Completing the square for H₇⁶⁺ as a capped trigonal prism

Nuclei 1–3 (charge 1) are at height z = 0.5, 0.6 from the z axis, at azimuths 0°, 120° and 240°; nuclei 4–6 (charge 1) are at height z = −0.5, 0.6 from the z axis, at azimuths 0°, 120° and 240°; nucleus 7 (charge 1) is at (0,0,1.1). They are held fixed. An electron in ℝ³, at distances r₁, …, r₇ from them, has H = −½Δ − 1/r₁ − … − 1/r₇ in atomic units. We bound its ground energy E from below by an inequality that holds point by point.

Bounds are rounded outwards (lower ones down, upper ones up). Gaps, and the percentages of them closed, come from the printed numbers.

For any real vector field F, ‖∇ψ + Fψ‖² ≥ 0 shows that E is at least the infimum of W = V + ½div F − ½|F|², V being H's potential. With unit vectors uᵢ pointing away from the nuclei, div uᵢ = 2/rᵢ. So F = u₁ + u₂ + u₃ + u₄ + u₅ + u₆ + u₇ cancels V exactly, but reaches |F| = 7 far away and proves only E ≥ −24.5.

The point group C₃v makes the sites within {1–3} and {4–6} equivalent. The distances are
site | to 1 | to 2 | to 3 | to 4 | to 5 | to 6 | to 7
1 | 0 | 1.04 | 1.04 | 1 | 1.44 | 1.44 | 0.849
4 | 1 | 1.44 | 1.44 | 0 | 1.04 | 1.04 | 1.71
7 | 0.849 | 0.849 | 0.849 | 1.71 | 1.71 | 1.71 | 0

Keep those cusps but let F = Σ fᵢuᵢ weaken with tᵢ = rᵢ/(rᵢ + 1). Then V + ½div F = Σ [(fᵢ − Zᵢ)/rᵢ + ½uᵢ·∇fᵢ], Zᵢ being the charges. Tuning the coefficients, and then searching among round ones nearby, gives
f₁ = 1 − 2.1t₁ − 1.7t₁² + 1.2t₁(t₂+t₃) + 1.5t₁t₄ + 0.5t₁(t₅+t₆) + 0.6t₁t₇,
f₄ = 1 − 1.4t₄ − 2.3t₄² + 0.2t₄t₁ − 0.1t₄(t₂+t₃) + 0.6t₄(t₅+t₆) + 0.9t₄t₇,
f₇ = 1 − 1.3t₇ − 2.3t₇² − 0.3t₇(t₁+t₂+t₃) + 0.2t₇(t₄+t₅+t₆),
and the others by symmetry. Far away every t is 1, so Σ fᵢ = 3×2.7 + 3×(−0.6) + (−2.9) = 3.4 and W = −5.78. At some nearer points, in floating point, with W from the two rounded columns before it:
point | all tᵢ | all fᵢ | V + ½div F | ½F² | W
centroid | 0.41 0.41 0.41 0.47 0.47 0.47 0.49 | 0.86 0.86 0.86 0.30 0.30 0.30 −0.21 | −6.503 | 0.078 | −6.581
midway 1–7 | 0.30 0.46 0.46 0.57 0.60 0.60 0.30 | 1.04 0.86 0.86 −0.003 −0.09 −0.09 0.41 | −5.594 | 0.660 | −6.254
midway 1–4 | 0.33 0.54 0.54 0.33 0.54 0.54 0.56 | 1.00 0.79 0.79 0.65 0.15 0.15 −0.51 | −5.313 | 0.843 | −6.156
midway 1–2 | 0.34 0.34 0.47 0.53 0.53 0.57 0.40 | 0.96 0.96 0.79 0.15 0.15 0.03 0.10 | −6.010 | 0.378 | −6.388
midway 4–5 | 0.53 0.53 0.57 0.34 0.34 0.47 0.62 | 0.80 0.80 0.78 0.61 0.61 0.28 −0.85 | −5.492 | 0.886 | −6.378
At a nucleus W stays finite, but can depend on the direction of approach: −5.50 ± 0.76 at 1, −5.92 ± 0.46 at 4 and −6.38 ± 0.07 at 7. The lowest value that a search finds is −6.593, at the distances 1.1, 1.6, 1.6, 0.19, 1.2, 1.2, 1.9 from the nuclei. Points prove nothing between them, so interval arithmetic covers space, up to symmetry, with about 60000 boxes, and proves W ≥ −6.6 in all of them and beyond. Hence E ≥ −6.6.

W is concave in the coefficients, so tuning them is a convex problem. The proved floors below come from unrounded coefficients, tuned with a penalty on their size and a margin far away to spare boxes; the last column is the optimum without those, on sample points and uncertified. If ten million boxes give no proof, the penalty is raised, and the table counts only the last try. Gaps are measured from the top of −6.3475 ≤ E ≤ −6.3454, which 14 Sturmian shells give in 3.8 s.
terms in fᵢ | coefficients | E ≥ | gap/(−E) | boxes | time | optimum
tᵢ | 3 | −8.93 | 41% | 2000 | 0.5 s | −8.90
up to tᵢ² | 6 | −8.34 | 31% | 20000 | 0.6 s | −8.27
up to tᵢ⁴ | 12 | −7.01 | 10% | 200000 | 1.4 s | −6.96
up to tᵢ², tᵢtⱼ | 16 | −6.54 | 3.1% | 300000 | 4.4 s | −6.50
up to tᵢ³, tᵢtⱼ | 19 | −6.415 | 1.1% | 5000000 | 47 s | −6.410
up to tᵢ⁴, tᵢtⱼ, tᵢ²tⱼ, tᵢtⱼ² | 42 | −6.37 | 0.39% | 6000000 | 63 s | −6.364

From the optimum −8.27, two more powers of tᵢ close 68% of the gap, and the products tᵢtⱼ instead close 92%. Leaving out one product and its symmetric partners lowers the optimum −6.50 to −6.55 for t₁t₄ (1 apart), but widens the fourth row's optimal gap by under a fifth for t₁t₂ (1.04 apart), t₁t₅ (1.44 apart), t₁t₇ (0.849 apart), t₄t₅ (1.04 apart) or t₄t₇ (1.71 apart).